Raising a lower bound with T1 and T2 operators, a few at a time: 8 electrons in 6 orbitals of cyanic acid with its C–N bond stretched to 1.60 Å

Cyanic acid (CHNO, SMILES OC#N), with its C–N bond stretched from 1.14 to 1.60 Å. It lies in the xy plane. We keep 8 electrons in 6 delocalized RHF/def2-SVP orbitals, named by their main parts, and freeze the other 14. Filled in the mean field: 1 = s(N) + σ(C–N), 2 = s(N) − σ(C–N), 3 = πz(C–N), 4 = π(C–N). Empty: 5 = π*(C–N), 6 = σ*(C–N).

Let a_p and b_p remove an up and a down electron from orbital p, and E_pq = a_p†a_q + b_p†b_q. Then H = Σ h_pq E_pq + ½ Σ (pq|rs) (E_pq E_rs − δ_qr E_ps) is defined by these rounded integrals, with h_pq = h_qp and (pq|rs) = (qp|rs) = (rs|pq). Any others are set to zero. That can drop small repulsion integrals, apart from their mean field, which we add to h. With that and the rounding, this H is only a model of the active space. Energies are in millihartree.
h11 = −4445, h22 = −3826, h33 = −3738, h44 = −3408, h55 = −3377, h66 = −3757, h12 = −58, h16 = 398, h26 = −166, h45 = 486, h56 = 8
(11|11) = 609, (11|22) = 528, (11|33) = 549, (11|44) = 479, (11|55) = 500, (11|66) = 622, (22|22) = 538, (22|33) = 490, (22|44) = 443, (22|55) = 474, (22|66) = 551, (33|33) = 556, (33|44) = 429, (33|55) = 456, (33|66) = 550, (44|44) = 450, (44|55) = 466, (44|66) = 489, (55|55) = 504, (55|66) = 522, (66|66) = 678
(12|12) = 129, (13|13) = 95, (14|14) = 72, (15|15) = 53, (16|16) = 108, (23|23) = 41, (24|24) = 39, (25|25) = 52, (26|26) = 120, (34|34) = 17, (35|35) = 16, (36|36) = 30, (45|45) = 165, (46|46) = 28, (56|56) = 37
(11|16) = −92, (11|26) = 24, (11|45) = −95, (22|12) = 30, (22|26) = 36, (22|45) = −58, (33|12) = 52, (33|16) = −80, (33|26) = 49, (33|45) = −107, (44|12) = −23, (44|16) = −30, (44|26) = −23, (44|45) = −13, (55|16) = −32, (55|26) = −9, (55|45) = −28, (66|16) = −93, (66|26) = 27, (66|45) = −79
(12|16) = −15, (12|26) = 109, (12|45) = −106, (13|23) = 29, (13|36) = −22, (14|15) = −36, (14|25) = −51, (14|56) = 37, (15|24) = −34, (15|25) = 20, (15|46) = 24, (16|26) = −34, (16|45) = 74, (24|46) = −16, (24|56) = −20, (25|46) = −14, (25|56) = −21, (26|45) = −104, (34|35) = −11, (45|46) = 8

E₀ is the lowest energy of this finite-basis H for 8 electrons with total spin 0. ⟨H⟩ is linear in the moments γ_pq = ⟨E_pq⟩ and Γ(pq|rs) = ⟨E_pq E_rs⟩ − δ_qr γ_ps, the spin-free one- and two-electron reduced density matrices (RDMs). As H is real, we can take the state to be real, with γ_pq = γ_qp and Γ(pq|rs) = Γ(rs|pq) = Γ(qp|sr). Minimizing ⟨H⟩ over all values of the moments that meet a chosen set of necessary conditions is a semidefinite program, and gives a lower bound (the variational 2-RDM method, or bootstrap).

Our operators are the excitations E_pq, the triplet excitations M_pq = √6 b_p†a_q, the singlet pairs S_pq = b_q a_p + b_p a_q, the triplet pairs T_pq = √6 a_q a_p, the hole pairs S† and T†, and c_p = √2 a_p and c†. The square roots only clear fractions. Averaging a state over all directions of its spin leaves γ and Γ unchanged, so we always do so, for trial states too. Then γ and Γ determine the averages of our operators' products, through ⟨a_p†a_q⟩ = γ_pq/2, ⟨a_p†b_r†b_s a_q⟩ = [2Γ(pq|rs) + Γ(ps|rq)]/6 and ⟨a_p†a_r†a_s a_q⟩ = [Γ(pq|rs) − Γ(ps|rq)]/6, and the same with a and b exchanged.

The N-representability conditions that we impose are:
- Sum rules, two for the number of electrons and one for the total spin: Σ γ_pp = 8, Σ_r Γ(pq|rr) = 7γ_pq and Σ_r Γ(pr|rq) = −2γ_pq.
- The square O†O has ⟨O†O⟩ ≥ 0 for every real combination O of the operators in a chosen basis, so that their moment matrix ⟨A†B⟩ is positive semidefinite. It has a block for each type of operator, and the constant 1 counts as type E. Complete blocks give the P (S, T), Q (S†, T†) and G (E, M) conditions.

For a cubic operator O, the three-body terms cancel in the anticommutator {O†, O} = O†O + OO†, which we take as its square. So ⟨{O†, O}⟩ ≥ 0 is one more condition on the same moments (Erdahl). Cubic operators in the basis get blocks of their own, with entries ⟨{A†, B}⟩. The blocks Ec and Ma hold the products E_pq c_r (spin 1/2) and M_pq a_r (spin 3/2), and if complete they give the T2 condition. Sc and Ta hold S_pq c_r (spin 1/2) and T_pq a_r (spin 3/2), and give T1. Not all are independent, as S_pq c_r + S_qr c_p + S_rp c_q = 0. As in the T2′ condition, block Ec can also take linear operators L′ and L″, through ⟨(O + L′)†(O + L′) + (O + L″)(O + L″)†⟩ ≥ 0. We still write this as ⟨{O†, O}⟩, counting L′ and L″ among O's terms and marking them, as in c1′ and c1″.

This H is small enough to diagonalize, so we do that first. To make a trial state, we take the main kets of the exact lowest state, and optimize and round their amplitudes. This trial state, which we don't normalize, gives an upper bound. In its kets, pq creates the singlet pair a_p†b_q† + a_q†b_p†, and pp creates a_p†b_p†.
ψ = 500|11 22 33 44⟩ − 131|11 22 33 55⟩ − 40|11 33 44 66⟩ + 39|11 26 33 45⟩ − 27|11 33 44 55⟩ − 24|22 33 44 66⟩ + 19|11 33 55 66⟩ + 16|11 25 33 46⟩ + 16|14 22 33 56⟩ − 15|11 22 44 66⟩ − 13|11 22 33 66⟩ − 10|22 33 44 55⟩ − 9|12 33 44 66⟩ − 8|16 22 33 44⟩ + 8|22 33 55 66⟩ − 7|11 22 44 55⟩ − 7|16 22 33 45⟩ + 5|11 22 55 66⟩ + 5|11 26 33 44⟩ + 5|12 33 44 55⟩ + 5|12 33 55 66⟩ − 4|11 22 33 56⟩ + 4|11 26 33 55⟩ − 4|12 33 45 66⟩ + 3|16 33 44 55⟩ − 3|26 33 44 55⟩ + 3|33 44 55 66⟩ − 2|11 33 45 66⟩
Its energy is U ≈ −17895.528, and its correlation energy, counted from its first ket, is 101. The orbitals hold 1.99, 1.96, 2.00, 1.85, 0.16 and 0.05 electrons, each rounded separately. By the gap we mean U minus the lower bound, and by a gain or loss a rise or fall of the lower bound. We also use E₀ to judge our progress and decide when to stop.

We start with every linear and quadratic operator in the basis. The bound is then −17902.36.

At each step we look for single operators or small groups that would rule out the current minimizer, and shortlist them, mainly by cheap estimates that use ψ. We try each candidate by solving again, and keep the one that raises the bound most per operator. Those that we show or work through are picked afterwards: the winner, and a sample that favours large gains and violations. Choices are made before rounding, and ties or very near ties are broken arbitrarily. Gains, losses and computed bounds follow from the rounded gaps, so a very small gain or loss shows as zero. Moments, matrix entries, weights and other diagnostics are each rounded from unrounded values, so they can disagree in the last digits, or show as zero when small. Numbers are computed in floating point unless they are called proved. Proved bounds are rounded outwards, and the windows between them come from the printed numbers, as do percentages. By the minimizer we mean the optimal moments, taken near their analytic centre if they aren't unique.

The dual solution is a certificate: it writes ⟨H⟩ as the bound plus nonnegative terms, such as weighted squares. A term's slack is its value in ψ, so the slacks add up to the gap and show where the bound, or ψ, falls short. In a tight certificate, an operator's square can therefore have a large weight only if the operator nearly annihilates ψ. A certificate's split into squares isn't unique, so squares that we quote in different places can come from different splits.

Step 1. The gap is 6.83. We try 26 candidates, and show 6.
Terms with most slack, taking at most one from each block: the square of E45 − 0.89 E26 + 0.62 E16 − 1.25 + … with weight 151 has 2.2; the square of S12† + 0.93 S11† + 0.64 S22† + 0.39 S33† + … with weight 99 has 0.5.
The off-diagonal moments that lower the minimizer's energy most, relative to ψ, are Γ(26|45) = 0.262 (0.232 in ψ; coefficient −208 in ⟨H⟩, counting every term with this moment), Γ(16|16) = −0.14 (−0.09 in ψ; coefficient 108 in ⟨H⟩), Γ(45|45) = −0.497 (−0.479 in ψ; coefficient 165 in ⟨H⟩) and Γ(33|45) = 0.021 (0.013 in ψ; coefficient −214 in ⟨H⟩).
Gains from some candidates: E22c2, E51c5, E52c5, E55c2 and c2′ → 0.04; M11a4 → 0.06; M22a4 and M62a5 → 0.11; M22a6 and M55a6 → 0.12; M41a4, M42a4, M52a5, M54a6 and M64a5 → 0.39; S12c6, S25c4, S44c6, S45c1 and S45c2 → 0.39.
A larger group can help where its members can't. So when progress is slow, we may also add many of a block's operators at once, and repeatedly drop those that the certificate needs least. Of the groups along the way that are small enough for one step (never over 14) and keep over 15% of the gain that the pruning starts with, we take the one that gains most per operator. Blocks that are hardly violated or lack fewer than four operators are left out. A dash means that the operators added gain too little to be worth pruning, or that pruning left no such group. In blocks Ec, Ma and Sc the pruning starts from only 64 of the missing operators.
block | lowest eigenvalue if complete | missing operators | gain from all | group left by pruning | its gain | per operator
Ec | −0.037 | 228 | 6.36 | E11c1, E22c2, E26c6, E41c4, E44c1, E44c2, E45c6, E46c4, E52c5, E54c6, E56c4, E66c2, c1′, c2′ | 0.81 | 0.058
Ma | −0.039 | 90 | 4.47 | M11a6, M12a6, M14a5, M21a6, M22a6, M24a5, M41a5, M42a5, M44a6, M51a4, M52a5, M61a2, M62a6 | 1.87 | 0.14
Sc | −0.044 | 90 | 2.57 | S22c1, S25c4, S33c1, S44c1, S44c6, S45c1, S45c2, S55c1, S55c2, S55c6, S66c1, S66c2 | 0.75 | 0.063
We keep M11a6, M12a6, M14a5, M21a6, M22a6, M24a5, M41a5, M42a5, M44a6, M51a4, M52a5, M61a2 and M62a6.

Step 2. The gap is 4.96. We try 39 candidates, and show 7.
Gains from some candidates: M21a5, M41a6 and M42a6 → 0.05; M31a3 → 0.03; M52a4 → 0.13; M54a6 → 0.14; M55a6 → 0.11; M61a6 → 0.11; M64a5 → 0.13.
We again add many operators at once and prune them. In blocks Ec, Ma and Sc the pruning starts from only 64 of the missing operators.
block | lowest eigenvalue if complete | missing operators | gain from all | group left by pruning | its gain | per operator
Ec | −0.027 | 228 | 4.49 | E12c1, E16c6, E21c2, E26c6, E33c1, E33c2, E45c1, E45c6, E46c5, E54c1, E62c1, c1′, c2′ | 0.15 | 0.012
Ma | −0.030 | 77 | 2.60 | M11a2, M21a2, M52a4 | 0.56 | 0.19
Sc | −0.031 | 90 | 1.27 | S22c1, S22c4, S26c4, S33c1, S33c2, S44c1, S44c5, S55c1, S55c4, S66c1, S66c2 | 0.20 | 0.018
We keep M11a2, M21a2 and M52a4.

Step 3. The gap is 4.40. We try 43 candidates, and show 5.
Gains from some candidates: M41a6 → 0.01; M54a5 → 0.01; M64a5 → 0.09; M55a6 → 0.09; M61a6 → 0.06.
We again add many operators at once and prune them. In blocks Ec, Ma and Sc the pruning starts from only 64 of the missing operators.
block | lowest eigenvalue if complete | missing operators | gain from all | group left by pruning | its gain | per operator
Ec | −0.025 | 228 | 3.93 | – | – | –
Ma | −0.026 | 74 | 2.04 | M11a5, M12a5, M21a5, M41a6, M51a2 | 0.46 | 0.092
Sc | −0.031 | 90 | 1.29 | S22c1, S33c1, S44c1, S55c1, S66c1, S66c2 | 0.21 | 0.035
We keep M64a5, which takes two electrons from π(C–N) and π*(C–N) and puts one into σ*(C–N).

If a square averages to −v at the minimizer, forcing it up to zero should raise the bound by about kv²/2, where k is its stiffness. A new operator often gains more than that, since it allows other squares too. One extra solve gives the stiffness of every square: 1/k = gᵀ(∇²Φ)⁻¹g, where g is the gradient of that average with respect to the independent moments, and Φ = −μ Σ log det is the interior-point solver's barrier, summed over the blocks and scalar inequalities, at the central path's point with μ = gap/200.

Step 4. The gap is 4.31. We try 42 candidates, and show 10.
Terms with most slack: the square of E26 − 0.67 E16 − 0.62 E45 + 1.04 + … with weight 202 has 1.5.
The minimizer has Γ(44|66) = 0.073 (0.062 in ψ). For A = M41a6, B = M42a6, C = M21a5 and D = M51a4,
⟨{A†, A}⟩ = 3γ44 − 2Γ(11|44) + Γ(11|66) − Γ(14|41) − Γ(16|61) − 2Γ(44|66) − Γ(46|64) = 0.0390
⟨{A†, B}⟩ = −2Γ(12|44) + Γ(12|66) − Γ(14|42) − Γ(16|62) = 0.0293, ⟨{B†, B}⟩ = 3γ44 − 2Γ(22|44) + Γ(22|66) − Γ(24|42) − Γ(26|62) − 2Γ(44|66) − Γ(46|64) = 0.0351
⟨{A†, C}⟩ = −2Γ(24|65) − Γ(25|64) = −0.0326, ⟨{B†, C}⟩ = 0, ⟨{C†, C}⟩ = 3γ22 − 2Γ(11|22) + Γ(11|55) − Γ(12|21) − Γ(15|51) − 2Γ(22|55) − Γ(25|52) = 0.076
⟨{A†, D}⟩ = −3Γ(45|46) = 0.121, ⟨{B†, D}⟩ = 0, ⟨{C†, D}⟩ = −3Γ(25|45) = 0.01, ⟨{D†, D}⟩ = 3γ55 + Γ(11|44) − 2Γ(11|55) − Γ(14|41) − Γ(15|51) − 2Γ(44|55) − Γ(45|54) = 5.42
So O = A − 0.8B + 0.4C − 0.02D has ⟨{O†, O}⟩ = −0.0022, against 0.018 in ψ.
Adding M21a5, M41a6 and M42a6 would give the enlarged matrix the lowest eigenvalue −0.0064, whose eigenvector's square has stiffness 1300, which suggests a gain of 0.03. They gain 0.08, and separately they gain 0.03, 0.01 and 0.02.
Other candidates:
add | lowest eigenvector of the enlarged matrix | eigenvalue −v | eigenvector's square in ψ | k | kv²/2 | gain
M22a4, M41a6, M42a6 | 0.4 M24a5 + 0.4 M44a6 − 0.4 M42a6 − 0.4 M21a6 + … | −0.0028 | 0.0050 | 3600 | 0.01 | 0.04
M45a6 | 0.5 M52a5 + 0.5 M62a6 − 0.4 M12a6 − 0.022 M45a6 + … | −0.0012 | 0.0023 | 12000 | 0.01 | 0.05
M51a5 | 0.7 M11a6 + 0.5 M44a6 − 0.3 M42a5 − 0.2 M51a5 + … | −0.0020 | 0.0032 | 22000 | 0.04 | 0.09
M54a5 | 0.5 M44a6 + 0.4 M62a6 + 0.3 M52a5 + 0.1 M54a5 + … | −0.00060 | 0.0015 | 30000 | 0.01 | 0.02
M55a6 | 0.6 M55a6 − 0.4 M44a6 + 0.4 M21a6 + 0.3 M42a5 + … | −0.0031 | 0.0042 | 2500 | 0.01 | 0.05
M61a4 | 0.5 M41a5 + 0.5 M12a6 − 0.3 M24a5 − 0.013 M61a4 + … | −0.00072 | 0.0029 | 39000 | 0.01 | 0.05
M61a6 | 0.5 M11a6 + 0.5 M44a6 − 0.4 M62a6 + 0.2 M61a6 + … | −0.0020 | 0.0022 | 20000 | 0.04 | 0.10
M62a4 | 0.6 M62a6 + 0.4 M11a6 + 0.4 M52a5 + 0.017 M62a4 + … | −0.0012 | 0.0027 | 25000 | 0.02 | 0.04
M65a6 | 0.6 M24a5 − 0.4 M62a6 + 0.3 M65a6 − 0.3 M12a6 + … | −0.0030 | 0.0034 | 4700 | 0.02 | 0.06
We keep M61a6, which takes two electrons from s(N) + σ(C–N) and σ*(C–N) and puts one into σ*(C–N).

Step 5. The gap is 4.21. We try 43 candidates, and show 7.
Slack in each block or other part of the certificate, leaving out any that rounds to zero: E 1.95, M 0.25, S 0.17, S† 0.76, T† 0.62, Ma 0.46.
Gains from some candidates: M11a4, M12a5 and M14a6 → 0.08; M42a4 → 0.03; M52a6 → 0.00; M55a6 → 0.04; M61a4 → 0.05; M62a4 → 0.03; M64a6 → 0.03.
We again add many operators at once and prune them. In blocks Ec, Ma and Sc the pruning starts from only 64 of the missing operators.
block | lowest eigenvalue if complete | missing operators | gain from all | group left by pruning | its gain | per operator
Ec | −0.025 | 228 | 3.74 | E11c1, E21c2, E33c1, E33c2, E42c4, E44c1, E45c2, E54c2, E54c6, E56c4, E66c2, c1′, c2′, c6″ | 0.06 | 0.004
Ma | −0.025 | 72 | 1.85 | M11a4, M11a5, M12a5, M14a6, M21a4, M21a5, M41a2, M41a6, M42a6, M45a6, M51a2, M54a6, M61a4 | 1.09 | 0.084
Sc | −0.031 | 90 | 1.23 | S12c6, S22c1, S22c6, S33c1, S33c6, S44c1, S44c6, S45c1, S45c2, S55c1, S66c1, S66c2 | 0.39 | 0.033
We keep M11a4, M11a5, M12a5, M14a6, M21a4, M21a5, M41a2, M41a6, M42a6, M45a6, M51a2, M54a6 and M61a4.
Along the way we also measured M11a5, M41a6 and M51a2 together, which would have gained 0.26. That is more per operator than our choice, but we passed them over for gaining too little in all.

Step 6. The gap is 3.12. We try 29 candidates, and show 6.
Slack by part: E 1.54, M 0.02, S 0.12, S† 0.42, T† 0.12, Ma 0.90.
Terms with most slack: the square of E26 − 0.62 E45 − 0.6 E16 + 0.8 + … with weight 209 has 1.4.
Gains from some candidates: M22a5 → 0.11; M25a6 → 0.04; M33a4 → 0.03; M44a5 → 0.06; M62a4 → 0.08; M65a6 → 0.11.
We again add many operators at once and prune them. In blocks Ec and Sc the pruning starts from only 64 of the missing operators.
block | lowest eigenvalue if complete | missing operators | gain from all | group left by pruning | its gain | per operator
Ec | −0.018 | 228 | 2.65 | – | – | –
Ma | −0.013 | 59 | 0.76 | M24a6, M42a4, M55a6 | 0.20 | 0.067
Sc | −0.017 | 90 | 0.54 | S11c2, S22c1, S33c1, S33c2, S44c1, S45c2, S45c6, S55c1, S55c2, S66c1, S66c2 | 0.32 | 0.029
We keep M22a5, which takes two electrons from s(N) − σ(C–N) and π*(C–N) and puts one into s(N) − σ(C–N).

Step 7. The gap is 3.01. We try 26 candidates, and show 6.
add | eigenvector | −v | in ψ | k | kv²/2 | gain
M15a6 | 0.9 M11a5 − 0.3 M11a4 + 0.2 M14a6 + 0.022 M15a6 + … | −0.0013 | 0.0013 | 15000 | 0.01 | 0.04
M22a4 | 0.5 M62a6 + 0.3 M21a5 + 0.3 M24a5 − 0.2 M22a4 + … | −0.0015 | 0.0021 | 23000 | 0.03 | 0.06
M42a4 | 0.5 M42a4 − 0.4 M11a2 − 0.4 M62a6 − 0.3 M64a5 + … | −0.0030 | 0.0034 | 6200 | 0.03 | 0.07
M55a6 | 0.7 M55a6 − 0.4 M22a6 + 0.3 M42a5 − 0.3 M41a5 + … | −0.0041 | 0.0028 | 2200 | 0.02 | 0.05
M55a6, M65a6 | 0.6 M55a6 + 0.5 M65a6 + 0.3 M42a5 − 0.3 M22a6 + … | −0.0077 | 0.0027 | 1300 | 0.04 | 0.11
M65a6 | 0.6 M65a6 − 0.4 M44a6 − 0.3 M11a5 − 0.2 M62a6 + … | −0.0037 | 0.0014 | 4300 | 0.03 | 0.08
We keep M65a6, which takes two electrons from π*(C–N) and σ*(C–N) and puts one into σ*(C–N). The new certificate has M65a6 in the square of M11a5 + 0.41 M11a4 − 0.38 M65a6 + 0.33 M11a6 + …, with weight 57.

Step 8. The gap is 2.933. We try 35 candidates, and show 7.
The minimizer has γ55 = 0.166 (0.157 in ψ) and Γ(26|45) = 0.259 (0.232 in ψ; coefficient −208 in ⟨H⟩). For A = S56c3, B = S24c3 and C = S14c3,
⟨{A†, A}⟩ = 4 − 2γ33 − 2γ55 − 2γ66 + Γ(33|55) + Γ(33|66) + 2Γ(55|66) + 2Γ(56|65) = 0.07541
⟨{A†, B}⟩ = 2Γ(25|46) + 2Γ(26|45) = 0.4418, ⟨{B†, B}⟩ = 4 − 2γ22 − 2γ33 − 2γ44 + Γ(22|33) + 2Γ(22|44) + 2Γ(24|42) + Γ(33|44) = 3.653
⟨{A†, C}⟩ = 2Γ(15|46) + 2Γ(16|45) = −0.2899, ⟨{B†, C}⟩ = −2γ12 + Γ(12|33) + 2Γ(12|44) + 2Γ(14|42) = −0.007, ⟨{C†, C}⟩ = 4 − 2γ11 − 2γ33 − 2γ44 + Γ(11|33) + 2Γ(11|44) + 2Γ(14|41) + Γ(33|44) = 3.68
So O = A − 0.12B + 0.08C has ⟨{O†, O}⟩ = −0.00072, against 0.0051 in ψ.
Adding S14c3, S24c3 and S56c3 would give eigenvalue −0.00073 and stiffness 1600, so we expect less than 0.001. They gain 0.001.
Other candidates:
add | eigenvector | −v | in ψ | k | kv²/2 | gain
M31a3 | 0.4 M44a6 + 0.4 M11a6 + 0.3 M11a2 + 0.3 M31a3 + … | −0.0010 | 0.0014 | 57000 | 0.029 | 0.064
M32a3 | 0.5 M62a6 + 0.5 M32a3 + 0.3 M52a5 + 0.3 M12a6 + … | −0.0022 | 0.0010 | 19000 | 0.046 | 0.077
M42a4 | 0.5 M42a4 − 0.5 M11a2 − 0.4 M62a6 − 0.3 M12a6 + … | −0.0031 | 0.0029 | 6000 | 0.029 | 0.077
M44a5, M54a5 | 0.5 M11a5 + 0.4 M44a5 − 0.4 M54a5 − 0.3 M21a5 + … | −0.0026 | 0.0028 | 5800 | 0.020 | 0.052
M51a5 | 0.5 M44a6 + 0.5 M52a5 + 0.3 M62a6 − 0.2 M51a5 + … | −0.0014 | 0.0021 | 32000 | 0.031 | 0.055
M55a6 | 0.7 M55a6 − 0.4 M22a6 − 0.3 M41a5 + 0.3 M62a6 + … | −0.0036 | 0.0025 | 2400 | 0.016 | 0.038
We keep M32a3, which takes two electrons from s(N) − σ(C–N) and πz(C–N) and puts one into πz(C–N).

Step 9. The gap is 2.856. We try 29 candidates, and show 10.
The minimizer has γ55 = 0.165 (0.157 in ψ) and Γ(26|45) = 0.258 (0.232 in ψ; coefficient −208 in ⟨H⟩). For A = S56c3, B = S24c3 and C = S14c3,
⟨{A†, A}⟩ = 4 − 2γ33 − 2γ55 − 2γ66 + Γ(33|55) + Γ(33|66) + 2Γ(55|66) + 2Γ(56|65) = 0.0737
⟨{A†, B}⟩ = 2Γ(25|46) + 2Γ(26|45) = 0.4409, ⟨{B†, B}⟩ = 4 − 2γ22 − 2γ33 − 2γ44 + Γ(22|33) + 2Γ(22|44) + 2Γ(24|42) + Γ(33|44) = 3.66
⟨{A†, C}⟩ = 2Γ(15|46) + 2Γ(16|45) = −0.287, ⟨{B†, C}⟩ = −2γ12 + Γ(12|33) + 2Γ(12|44) + 2Γ(14|42) = −0.01, ⟨{C†, C}⟩ = 4 − 2γ11 − 2γ33 − 2γ44 + Γ(11|33) + 2Γ(11|44) + 2Γ(14|41) + Γ(33|44) = 3.68
So O = A − 0.12B + 0.08C has ⟨{O†, O}⟩ = −0.0016, against 0.0051 in ψ.
Adding S14c3, S24c3 and S56c3 would give eigenvalue −0.0018 and stiffness 1900, so we expect 0.003. They gain 0.005, though none of them helps alone.
Other candidates:
add | eigenvector | −v | in ψ | k | kv²/2 | gain
M12a4 | 0.6 M11a4 − 0.5 M11a5 + 0.3 M12a4 + 0.2 M21a4 + … | −0.0014 | 0.0019 | 18000 | 0.018 | 0.041
M22a4 | 0.4 M21a5 + 0.4 M62a6 + 0.3 M12a5 − 0.2 M22a4 + … | −0.00081 | 0.0019 | 38000 | 0.012 | 0.036
M24a6 | 0.6 M42a6 − 0.4 M41a6 + 0.4 M11a4 + 0.1 M24a6 + … | −0.00076 | 0.0017 | 19000 | 0.005 | 0.016
M51a5 | 0.5 M52a5 + 0.4 M41a5 + 0.4 M62a6 − 0.2 M51a5 + … | −0.0013 | 0.0025 | 21000 | 0.018 | 0.042
M54a5 | 0.5 M11a5 − 0.3 M54a5 − 0.3 M21a5 + 0.3 M61a6 + … | −0.0016 | 0.0026 | 7100 | 0.009 | 0.032
M55a6 | 0.7 M55a6 − 0.3 M41a5 + 0.3 M42a5 − 0.3 M22a6 + … | −0.0024 | 0.0029 | 3000 | 0.009 | 0.025
M61a5 | 0.5 M11a5 + 0.4 M41a6 − 0.3 M11a4 − 0.06 M61a5 + … | −0.00071 | 0.0023 | 25000 | 0.006 | 0.017
M62a5 | 0.4 M62a6 − 0.4 M61a6 + 0.3 M54a6 − 0.04 M62a5 + … | −0.00074 | 0.0023 | 45000 | 0.012 | 0.031
M64a6 | 0.4 M21a5 − 0.4 M11a5 + 0.4 M62a6 − 0.1 M64a6 + … | −0.0010 | 0.0024 | 25000 | 0.013 | 0.039
We keep M51a5, which takes two electrons from s(N) + σ(C–N) and π*(C–N) and puts one into π*(C–N).

Step 10. The gap is 2.814. We try 28 candidates, and show 7.
The minimizer has Γ(33|45) = 0.034 (0.013 in ψ; coefficient −214 in ⟨H⟩). For A = M33a4, B = M44a5, C = M11a5 and D = M22a5,
⟨{A†, A}⟩ = 3γ33 − 3Γ(33|33) − Γ(33|44) − 2Γ(34|43) = −0.0006
⟨{A†, B}⟩ = Γ(33|45) + 2Γ(34|53) = 0.0029, ⟨{B†, B}⟩ = 3γ44 − 3Γ(44|44) − Γ(44|55) − 2Γ(45|54) = 0.029
⟨{A†, C}⟩ = 0, ⟨{B†, C}⟩ = −Γ(11|44) − 2Γ(14|41) = −0.016, ⟨{C†, C}⟩ = 3γ11 − 3Γ(11|11) − Γ(11|55) − 2Γ(15|51) = 0.028
⟨{A†, D}⟩ = 0, ⟨{B†, D}⟩ = −Γ(22|44) − 2Γ(24|42) = −0.031, ⟨{C†, D}⟩ = −Γ(11|22) − 2Γ(12|21) = −0.003, ⟨{D†, D}⟩ = 3γ22 − 3Γ(22|22) − Γ(22|55) − 2Γ(25|52) = 0.08
So O = A − 0.3B − 0.2C − 0.1D has ⟨{O†, O}⟩ = −0.0017, against 0.00015 in ψ.
Adding M33a4 and M44a5 would give eigenvalue −0.0023 and stiffness 3900, so we expect 0.010. They gain 0.035, and separately they gain 0.012 and 0.013.
Other candidates:
add | eigenvector | −v | in ψ | k | kv²/2 | gain
M12a4 | 0.5 M11a4 − 0.5 M11a5 + 0.4 M12a4 + 0.2 M21a5 + … | −0.0017 | 0.0023 | 14000 | 0.020 | 0.042
M22a4 | 0.4 M21a5 + 0.4 M62a6 + 0.3 M12a5 − 0.2 M22a4 + … | −0.00077 | 0.0019 | 39000 | 0.012 | 0.035
M25a6 | 0.6 M21a5 + 0.5 M12a5 − 0.4 M11a4 + 0.012 M25a6 + … | −0.00072 | 0.0014 | 44000 | 0.011 | 0.029
M33a6 | 0.5 M33a6 + 0.3 M44a6 − 0.3 M21a6 + 0.3 M22a6 + … | −0.00047 | 0.0023 | 14000 | 0.002 | 0.008
M54a5 | 0.4 M11a5 − 0.4 M54a5 − 0.3 M54a6 − 0.3 M21a5 + … | −0.0020 | 0.0034 | 5100 | 0.010 | 0.033
S14c3, S24c3, S56c3 | S56c3 − 0.1 S24c3 + 0.08 S14c3 | −0.0019 | 0.0049 | 1900 | 0.003 | 0.006
We keep M12a4, which takes two electrons from s(N) − σ(C–N) and π(C–N) and puts one into s(N) + σ(C–N). Since M12a4 puts an electron into the nearly full s(N) + σ(C–N), and its adjoint puts an electron into the nearly full s(N) − σ(C–N), both nearly annihilate ψ, and its square averages to only 0.037 there. The new certificate has M12a4 in the square of M11a4 + 0.99 M62a6 − 0.56 M11a5 + 0.48 M12a4 + …, with weight 18.

At step 9 we also tried adding many operators at once and pruning them, but got no better small group. With 36 operators added, the bound is −17898.300 and the gap is 2.772. We stop here, after trying two more steps and undoing them, because they gain little per operator. The first one's best candidate, M64a6, would gain only 0.034. Adding many operators at once and pruning them gives no better small group.

To judge what completing one block would gain, we can add up kv²/2 over the negative eigenvectors that it would have at the last minimizer:
block | lowest eigenvalue | Σ kv²/2 | gain
Ec | −0.013 | 2.6 | 2.301
Ma | −0.0088 | 0.27 | 0.411
Sc | −0.013 | 0.33 | 0.418
Ta | 0.0056 | 0 | 0.000
Completing every cubic block would leave a gap of 0.446.

To see which of the first 9 choices still matter, we take each out of the final basis in turn:
operators | gain when added | loss if removed now
M11a6, M12a6, M14a5, M21a6, M22a6, M24a5, M41a5, M42a5, M44a6, M51a4, M52a5, M61a2, M62a6 | 1.87 | 2.32
M11a2, M21a2, M52a4 | 0.56 | 0.46
M64a5 | 0.09 | 0.149
M61a6 | 0.10 | 0.149
M11a4, M11a5, M12a5, M14a6, M21a4, M21a5, M41a2, M41a6, M42a6, M45a6, M51a2, M54a6, M61a4 | 1.09 | 1.30
M22a5 | 0.11 | 0.066
M65a6 | 0.08 | 0.040
M32a3 | 0.077 | 0.055
M51a5 | 0.042 | 0.043

The sum-of-squares certificate for the conditions that we chose, rounded to rational numbers and verified in exact arithmetic, proves E₀ ≥ −17898.301. These are some of its main squares:
weight | operator | slack
211 | E26 − 0.67 E16 − 0.58 E45 + 0.88 + … | 1.35
70 | M11a5 − 0.33 M41a6 + 0.32 M11a4 + 0.25 M22a5 + … | 0.12
62 | M62a6 + 0.61 M52a5 + 0.33 M64a5 + 0.29 M11a4 + … | 0.10
40 | M44a6 − 0.69 M21a6 + 0.66 M22a6 + 0.44 M11a6 + … | 0.11
34 | M12a6 − 0.71 M14a5 − 0.6 M24a5 + 0.53 M41a5 + … | 0.12
28 | M41a6 − 0.56 M21a5 − 0.49 M12a5 − 0.4 M42a6 + … | 0.17
Since M41a6 takes an electron from the nearly empty σ*(C–N), and its adjoint puts an electron into the nearly full s(N) + σ(C–N), both nearly annihilate ψ, and its square averages to only 0.049 there.

With the trial state, we have proved −17898.301 ≤ E₀ ≤ −17895.527, a window of 2.774, or 2.7% of ψ's correlation energy. Our earlier diagonalization gave E₀ ≈ −17895.642, so the lower bound is off by 2.659 and the upper by 0.115.